Critical couplings of the tail ln(r)/r³ outside a hard core in two dimensions, from Birman–Schwinger traces

In the continuum in two dimensions, H = −∇² − g v(r) (ħ = 1, mass ½), with v(r) = ln(r)/r³ outside a hard core at r = 1, where the wavefunction vanishes. Bound states with |m| = 1 appear at couplings g₁ < g₂ < …. Bound the first two from the sums Tₙ = Σⱼ gⱼ⁻ⁿ, then repeat for |m| = 2 and for |m| = 3.

Bounds are rounded outwards (lower ones down, upper ones up). Percentages come from the printed numbers.

At zero energy the decaying radial function is f/r, with f″ − f′/r = −g v f and f(∞) = 1. It fits the core when the Jost function D(g) = f(1) vanishes. In f = Σ(−g)ⁿfₙ, with f₀ = 1, the step from v fₙ to fₙ₊₁ turns r^(−p) into r^(2−p)/((p − 2)p). Logarithms follow by differentiating in p. With D = Σ(−g)ⁿdₙ:

v f₀ = ln(r)/r³
f₁ = 4/(9r) + ln(r)/(3r)
d₁ = 4/9 ≈ 0.4444444
v f₁ = 4 ln(r)/(9r⁴) + ln²(r)/(3r⁴)
f₂ = 5/(64r²) + 17 ln(r)/(144r²) + ln²(r)/(24r²)
d₂ = 5/64 = 0.078125
v f₂ = 5 ln(r)/(64r⁵) + 17 ln²(r)/(144r⁵) + ln³(r)/(24r⁵)
f₃ = 2293/(303750r³) + 11167 ln(r)/(648000r³) + 133 ln²(r)/(10800r³) + ln³(r)/(360r³)
d₃ = 2293/303750 ≈ 0.007548971
d₄ = 2081/4478976, d₅ ≈ 0.00001985958, d₆ ≈ 6.245741×10⁻⁷

Decimals are shown rounded, and later steps use unrounded values. D is the determinant Π(1 − g/gⱼ) of a positive kernel, so T₁ = d₁, T₂ = d₁T₁ − 2d₂, and so on by Newton's identities:

T₂ = 16/81 − 5/32 = 107/2592 ≈ 0.04128086
T₃ = 107/5832 − 5/144 + 2293/101250 = 45721/7290000 ≈ 0.006271742
T₄ = 45721/16402500 − 535/165888 + 4586/1366875 − 2081/1119744 ≈ 0.001059011
T₅ ≈ 0.0001851222, T₆ ≈ 0.00003278579

Positivity means Tₙ^(−1/n) < g₁ < Tₙ₋₁/Tₙ. By Bonferroni's inequalities, the first zero of D cut off at order n is a lower bound for odd n and an upper one for even n. A validated node count gives 5.59577 < g₁ < 5.59578, and brackets give each printed bound's relative error, from the middle of that interval.

n | Tₙ^(−1/n) | Tₙ₋₁/Tₙ | zero at order n
1 | 2.25 (60%) | none | 2.25 (60%)
2 | 4.92 (12%) | 10.77 (92%) | none
3 | 5.42 (3.1%) | 6.59 (18%) | 3.93 (30%)
4 | 5.543 (0.94%) | 5.93 (6.0%) | none
5 | 5.578 (0.32%) | 5.73 (2.4%) | 5.27 (5.8%)
6 | 5.5896 (0.11%) | 5.647 (0.92%) | 5.676 (1.4%)

Four traces also define a 2×2 Ritz problem, (T₁ − gT₂)(T₃ − gT₄) = (T₂ − gT₃)², or g² − 48.32531g + 247.2146 = 0. Its roots G₁ ≈ 5.81547 and G₂ ≈ 42.510 give g₁ ≤ 5.82, 1.5 times closer than T₃/T₄, and g₂ ≤ 42.6. Taking G₂⁻⁴ ≈ 3.06×10⁻⁷ out of T₄ raises that trace's bound from 5.54338 to g₁ ≥ 5.54378, which removes 0.76% of its error. Taking G₁⁻³ ≈ 0.0050845 out of T₃ gives g₂ ≥ 9.4, which is 28% below the node count's g₂ ≈ 12.992.

For |m| = 2, the divisor is (p − 2)(p + 2):
v f₀ = ln(r)/r³
f₁ = 6/(25r) + ln(r)/(5r)
d₁ = 6/25 = 0.24
v f₁ = 6 ln(r)/(25r⁴) + ln²(r)/(5r⁴)
f₂ = 137/(5400r²) + 19 ln(r)/(450r²) + ln²(r)/(60r²)
d₂ = 137/5400 ≈ 0.02537037
v f₂ = 137 ln(r)/(5400r⁵) + 19 ln²(r)/(450r⁵) + ln³(r)/(60r⁵)
f₃ = 92993/(58344300r³) + 22093 ln(r)/(5556600r³) + 104 ln²(r)/(33075r³) + ln³(r)/(1260r³)
d₃ = 92993/58344300 ≈ 0.001593866
d₄ ≈ 0.00006763526
T₂ = 36/625 − 137/2700 = 463/67500 ≈ 0.006859259
T₃ = 463/281250 − 137/22500 + 92993/19448100 ≈ 0.0003389315
T₄ ≈ 0.00008134357 − 0.00017402195 + 0.00038252786 − 0.00027054106 ≈ 0.00001930842
Then g² − 131.4520g + 1952.204 = 0, so 15.08 ≤ g₁ ≤ 17.1 and, from T₃, 19.3 ≤ g₂ ≤ 114.4.

For |m| = 3, the divisor is (p − 2)(p + 4):
v f₀ = ln(r)/r³
f₁ = 8/(49r) + ln(r)/(7r)
d₁ = 8/49 ≈ 0.1632653
v f₁ = 8 ln(r)/(49r⁴) + ln²(r)/(7r⁴)
f₂ = 307/(25088r²) + 67 ln(r)/(3136r²) + ln²(r)/(112r²)
d₂ = 307/25088 ≈ 0.01223693
v f₂ = 307 ln(r)/(25088r⁵) + 67 ln²(r)/(3136r⁵) + ln³(r)/(112r⁵)
f₃ = 23221/(41150592r³) + 26977 ln(r)/(18289152r³) + 313 ln²(r)/(254016r³) + ln³(r)/(3024r³)
d₃ = 23221/41150592 ≈ 0.0005642932
d₄ ≈ 0.00001809693
T₂ = 64/2401 − 307/12544 = 1341/614656 ≈ 0.002181708
T₃ = 1341/3764768 − 307/153664 + 23221/13716864 ≈ 0.00005121143
T₄ ≈ 8.361050×10⁻⁶ − 0.000026697401 + 0.000092129505 − 0.000072387718 ≈ 1.405436×10⁻⁶
Then g² − 265.3738g + 8117.386 = 0, so 29.0 ≤ g₁ ≤ 35.3 and, from T₄, 33.8 ≤ g₂ ≤ 231.

In these two cases node counts give g₁ ≈ 15.598 and 30.953, and g₂ ≈ 26.816 and 45.935, so g₂/g₁ goes from 2.32 to 1.72 and 1.48. Bargmann's 1/T₁ now falls short of g₁ by 73% and 80%, and T₂^(−1/2) by 23% and 31%. These intervals don't order the second |m| = 1 level and the first |m| = 3 level, which the node count puts at g ≈ 12.992 and 30.953.